Two proposed lower bounds for Lu¹⁷⁺

In atomic units and in the continuum, 54 electrons around a fixed charge 71 have H = Σ (pᵢ²/2 − 71/rᵢ) + Σ 1/rᵢⱼ, with 1431 pairs. E is the lowest energy.
Test these claims.
(a) The shells hold 2, 8, 18, 26. Drop the repulsion within each shell, and let the lower shells screen the nucleus: E ≥ −2·71²/2 − 8·69²/8 − 18·61²/18 − 26·43²/32.
(b) 1/rᵢⱼ ≥ 1/(rᵢ + rⱼ) ≥ (1/rᵢ + 1/rⱼ)/4 reduces the nuclear charge by 53/4, and filling shells gives E ≥ −57.75²·(2 + 8/4 + 18/9 + 26/16)/2.

Final and intermediate bounds are rounded outwards (lower ones down, upper ones up) unless marked otherwise. The gap comes from the printed bounds.

1. A trial state. For this bound, take the filling 1s² 2p⁶ 2s² 3d¹⁰ 3s² 3p⁶ 4f¹⁴ 4s² 4p⁶ 4d⁴, which needn't be the atom's own. Average over determinants and drop exchange. By Newton's theorem each pair repels by at most ⟨1/r⟩ of its later member, so each subshell sees a point charge Z* and can be hydrogenic. Within a nodeless one there is a further factor 1 − C(4n, 2n)/16ⁿ, at most 5/8 for 1s, 0.73 for 2p, 0.78 for 3d and 0.81 for 4f. Some combination of hydrogenic 3d and 4d is orthogonal to the 3d already chosen, and serves as 4d with energy at most −Z*²/32; likewise for 2s, 3s, 3p, 4s and 4p.
1s²: Z* = 71 − 5/16 = 70.6875, energy −2·70.6875²/2 ≤ −4996
2p⁶: Z* = 71 − 2 − 2.5·0.73 = 67.175, energy −6·67.175²/8 ≤ −3384
2s²: Z* = 71 − 8 − 0.5 = 62.5, energy −2·62.5²/8 ≤ −976
3d¹⁰: Z* = 71 − 10 − 4.5·0.78 = 57.49, energy −10·57.49²/18 ≤ −1836
3s²: Z* = 71 − 20 − 0.5 = 50.5, energy −2·50.5²/18 ≤ −283
3p⁶: Z* = 71 − 22 − 2.5 = 46.5, energy −6·46.5²/18 ≤ −720
4f¹⁴: Z* = 71 − 28 − 6.5·0.81 = 37.735, energy −14·37.735²/32 ≤ −622
4s²: Z* = 71 − 42 − 0.5 = 28.5, energy −2·28.5²/32 ≤ −50
4p⁶: Z* = 71 − 44 − 2.5 = 24.5, energy −6·24.5²/32 ≤ −112
4d⁴: Z* = 71 − 50 − 1.5 = 19.5, energy −4·19.5²/32 ≤ −47
The sum is −13026, and rounding up, E ≤ −13020.

2. A bound that holds. Without repulsion the levels −5041/(2n²) fill as 2, 8, 18, 26, so E ≥ −(5041/2)·(2 + 8/4 + 18/9 + 26/16) = −307501/16 ≥ −19220.

3. The claims.
(a) comes to about −15030, which the bounds here don't decide. The argument fails. A point charge at the nucleus can repel more than the electron that it stands for: 1/r₁₂ ≥ 1/r₂ fails whenever electron 1 is on the far side.
(b) comes to −12720 (rounded down), and is false: the trial state lies at least 300 below it. The second inequality is reversed: at the radii 1/71 and 16/71 its sides are 4.18 and 18.9.

Result: −19220 ≤ E ≤ −13020. The gap is 47.6% of the trial state's total binding, 13020.